Free energy of the Ising ferromagnet in a field on a three-dimensional net with coordination 4, 5 and 7

The infinite net has sites A, B and C in each cell (x,y,z). The bonds are A–A(0,0,1), A–B, A–C, A–C(0,−1,−1), B–B(0,0,1), B–C(−1,0,0), C–C(0,1,0), C–C(0,0,1) and their translates, where a bare letter means cell 0. Each site has a spin + or −, and δᵢⱼ is 1 for equal spins and 0 otherwise, while uᵢ is 1 for + and 0 for −. The Boltzmann weight has a factor (3/2)^δᵢⱼ for each bond and (5/3)^uᵢ for each site. Up to a shift of the energy's zero, that is H = −ΣJσᵢσⱼ − hΣσᵢ with βJ = 0.203 and βh = 0.255. Z sums these weights on a box of N sites with free boundaries. Bound p = lim (ln Z)/N, which is −βf per site.

Bounds are rounded outwards (lower ones down, upper ones up). Gaps and percentages come from the printed numbers.

Give the states +, − independent probabilities (8/9, 1/9) on A; (6/7, 1/7) on B; (16/17, 1/17) on C. By Gibbs–Bogoliubov, p is at least any state's entropy plus its mean log weight, here 0.3276 + 2.2051 ln(3/2) + 0.8957 ln(5/3), so p ≥ 1.6792.

Order the sites by z, then y, then x, then letter, and write the weight as a product of one factor W per site, which depends on that site and on a few earlier ones, its shield. Summing over the last site turns its W into a number R(shield), and so on backwards, so each site multiplies Z by between min R and max R. Moving a positive factor from some sites in one W to their translates in another leaves p unchanged, and can make R more even. Each site is numbered 0, and its shield 1, 2, … is the first k of its list, but always includes those before the semicolon, with which it interacts.
A: A(0,0,−1), C(0,−1,−1); C(0,−1,0), C(0,0,−1), C(−1,0,0), B(0,0,−1), C(0,1,−1), B(1,0,−1), A(0,1,−1), C(0,2,−1), B(1,1,−1), A(1,0,−1)
B: A, C(−1,0,0), B(0,0,−1); C(0,−1,0), C(−1,−1,0), A(−1,0,0), C(−1,−2,0), C(−1,1,−1), C(0,0,−1), B(0,−1,0), A(−1,−1,0), B(−1,0,0)
C: A, C(0,−1,0), C(0,0,−1); C(0,1,−1), B(1,0,−1), A(0,1,−1), C(0,2,−1), B(1,1,−1), A(1,0,−1), C(1,−1,−1), C(1,−1,0), B(0,1,−1)

With nothing moved, only the sites that interact with site 0 matter.
A: W = (3/2)^(δ₀₁ + δ₀₂) · (5/3)^u₀, so R(++) = 15/4 + 1 = 19/4, R(+−) = R(−+) = 5/2 + 3/2 = 4, R(−−) = 5/3 + 9/4 = 47/12.
B: W = (3/2)^(δ₀₁ + δ₀₂ + δ₀₃) · (5/3)^u₀, so R(+++) = 45/8 + 1 = 53/8, R(++−) = R(+−+) = R(−++) = 15/4 + 3/2 = 21/4, R(+−−) = R(−+−) = R(−−+) = 5/2 + 9/4 = 19/4, R(−−−) = 5/3 + 27/8 = 121/24.
C: W = (3/2)^(δ₀₁ + δ₀₂ + δ₀₃) · (5/3)^u₀, so R(+++) = 45/8 + 1 = 53/8, R(++−) = R(+−+) = R(−++) = 15/4 + 3/2 = 21/4, R(+−−) = R(−+−) = R(−−+) = 5/2 + 9/4 = 19/4, R(−−−) = 5/3 + 27/8 = 121/24.
Hence 47/12 × 19/4 × 19/4 ≤ e^(3p) ≤ 19/4 × 53/8 × 53/8, and 1.493 ≤ p ≤ 1.780.

At k = 2, move factors from 1 of A to 0 of A; 2 of A to 0 of C; 1 of B to 0 of A; 2 of B to 0 of C; 1 of C to 0 of A; 2 of C to 0 of C and 3 of C to 0 of C.
A: W = (3/2)^(δ₀₁ + δ₀₂) · (5/3)^u₀ · (6/5)^(u₀ − u₁ − u₂) · (9/8)^u₀ · (5/4)^u₀, so R(++) = 4.395 + 0.694 = 5.089, R(+−) = R(−+) = 3.516 + 1.250 = 4.766, R(−−) = 2.813 + 2.250 = 5.063.
B: W = (3/2)^(δ₀₁ + δ₀₂ + δ₀₃) · (5/3)^u₀ · (8/9)^u₁ · (5/6)^u₂, so R(+++) = 265/54, R(++−) = 25/9 + 10/9 = 35/9, R(+−+) = 14/3, R(+−−) = 38/9, R(−++) = 35/8, R(−+−) = 95/24, R(−−+) = 19/4, R(−−−) = 5/3 + 27/8 = 121/24.
C: W = (3/2)^(δ₀₁ + δ₀₂ + δ₀₃) · (5/3)^u₀ · (6/5)^(2u₀) · (4/5)^(−2u₀ + u₁ + u₂ + u₃), so R(+++) = 162/25 + 64/125 = 874/125, R(++−) = R(+−+) = R(−++) = 27/5 + 24/25 = 159/25, R(+−−) = R(−+−) = R(−−+) = 9/2 + 9/5 = 63/10, R(−−−) = 15/4 + 27/8 = 57/8.
Hence, rounding outwards, 4.765 × 35/9 × 63/10 ≤ e^(3p) ≤ 5.089 × 121/24 × 57/8, and 1.586 ≤ p ≤ 1.737.

Next, arbitrary moved factors are optimized for each side separately, the lower one by a local search. The upper bound is then the Markov entropy decomposition, which replaces the entropy per site by that of a site given its shield. Gaps are relative to Δ = p − 1.4892, the gain over uniformly random states, which is 0.199 at the midpoint of the best bounds.
k | shield states | p ≥ | p ≤ | gap/Δ | time
2 | 20 | 1.685 | 1.718 | 17% | 0.2 s
3 | 24 | 1.685 | 1.705 | 10% | 0.2 s
4 | 48 | 1.686 | 1.701 | 7.5% | 0.2 s
5 | 96 | 1.6867 | 1.6945 | 3.9% | 0.2 s
6 | 192 | 1.6877 | 1.6894 | 0.85% | 0.3 s
8 | 768 | 1.68782 | 1.68867 | 0.43% | 0.6 s
10 | 3,072 | 1.68788 | 1.68835 | 0.24% | 3 s
12 | 12,288 | 1.68791 | 1.68820 | 0.15% | 27 s

Adding B(0,0,−1) for A, A(−1,0,0) for B and A(0,1,−1) for C at k = 6 divides the gap by 4.6, while adding C(0,0,−1) for A, C(0,−1,0) for B and C(0,1,−1) for C at k = 4 removes 25% of it. The Bethe approximation, 1.68776, lies 0.075% of Δ below the best lower bound. At k = 6, the upper bound is 1.780 with nothing moved, 1.7173 with one-site factors, 1.6899 with pairs and 1.6894 with triples, as with all factors.

The local distribution that attains the k = 12 upper bound has, uncertified, ⟨δᵢⱼ⟩ = 0.822 and ⟨uᵢ⟩ = 0.877, against 0.827 and 0.896 in the product state. With the weight (5/3)^(uᵢ) changed to w^(uᵢ), the bounds on p are these.
w | product state ≥ | k = 6 ≥ | k = 6 ≤
6/5 | 1.392 | 1.4122 | 1.4217
4/3 | 1.482 | 1.4969 | 1.5022
3/2 | 1.585 | 1.5961 | 1.5989
5/3 | 1.679 | 1.6877 | 1.6894
2 | 1.845 | 1.85091 | 1.85165
5/2 | 2.053 | 2.05647 | 2.05679
4 | 2.501 | 2.502494 | 2.502552